Levels of a sum of two powers, bounded by its classical partition function

In the continuum in three dimensions, H = −∇² + V(r) (ħ = 1, mass ½), with V(r) = r⁴ + 15√r. Bound the lowest level E for ℓ = 0, 1, 2, 3, 4, 7 and 10, from integrals of the Boltzmann factor e^(−tV). Errors, in brackets, are relative to the kinetic energy.

Bounds are rounded outwards (lower ones down, upper ones up). Errors come from the printed numbers, unless stated otherwise.

Dividing out r^ℓ makes each of these levels a ground state in D = 3 + 2ℓ dimensions. There the classical partition function is Z = cJ/t^(D/2), with J = ∫r^(D−1) e^(−tV) dr and c = 2^(1−D)/Γ(D/2). Golden–Thompson gives e^(−tE) ≤ Z for every t (Symanzik's bound). One can instead bound the kinetic energy by the density's entropy (log-Sobolev), and then use Gibbs' variational principle. That raises the bound to E ≥ (D ln(e/2) − ln Z)/t, which is exact for an oscillator. For comparison, Hardy's inequality gives E ≥ min[V + 0.25(D − 2)²/r²]. From above, ψ = e^(−tV/2) has the energy ⟨V⟩ + 0.25t²⟨V′²⟩, where V′ = 7.5/√r + 4r³. Integrals are enclosed in interval arithmetic, and errors are measured from the middle of a validated node count's interval.

For ℓ = 0, D = 3, c = 1/(2√π) and 16.679 < E < 16.680, with a kinetic energy near 4.08.
- Hardy's inequality gives the minimum of V + 0.25/r², at r ≈ 0.34, so E ≥ 10.92 (141%).
- Symanzik, at t = 0.45: J ≈ 0.001738 and ln Z ≈ −6.423, so E ≥ 14.27 (59%).
- Log-Sobolev, at t = 0.36: J ≈ 0.004958, so tE is at least about 0.921 + 5.040, and E ≥ 16.55 (3.2%). Numerically, Gibbs' step causes 85% of the unrounded error.
- The trial state, at t = 0.29: ⟨V⟩ ≈ 13.782 and ⟨V′²⟩ ≈ 179.56, so E ≤ 17.56 (22%).

The log-Sobolev bound in the other sectors:
ℓ | c | t | J | ln Z | lower
1 | 1/(12√π) | 0.39 | 0.0017278 | −7.0642 | 22.047 (0.48%)
2 | 1/(120√π) | 0.4 | 0.0014365 | −8.6984 | 27.115 (0.25%)
3 | 1/(1680√π) | 0.39 | 0.0024407 | −9.7771 | 32.150 (0.34%)
4 | 1/(30240√π) | 0.38 | 0.0054026 | −10.7884 | 37.273 (0.42%)
7 | 1/(518918400√π) | 0.35 | 0.1681 | −13.499 | 53.47 (0.54%)
10 | 1/(28158588057600√π) | 0.33 | 11.268 | −16.3697 | 70.99 (0.52%)

The other two lower bounds, the trial state's upper bound, and the true level with its uncertified kinetic energy:
ℓ | Hardy | Symanzik | trial state | E between | ⟨T⟩
1 | 17.30 (75%) | 18.65 (54%) | 22.33 (4.0%) | 22.0775 and 22.0776 | 6.33
2 | 22.23 (55%) | 22.48 (53%) | 27.25 (1.3%) | 27.1374 and 27.1375 | 8.85
3 | 27.0 (45%) | 26.1 (52%) | 32.32 (1.1%) | 32.1889 and 32.1890 | 11.6
4 | 31.8 (38%) | 29.8 (52%) | 37.53 (1.3%) | 37.3345 and 37.3346 | 14.5
7 | 47.3 (26%) | 41.0 (52%) | 53.99 (1.6%) | 53.601 and 53.602 | 24.4
10 | 64.2 (20%) | 53.0 (51%) | 71.71 (1.5%) | 71.172 and 71.173 | 35.4

Hardy beats Symanzik for ℓ = 3, 4, 7 and 10, but never beats log-Sobolev here.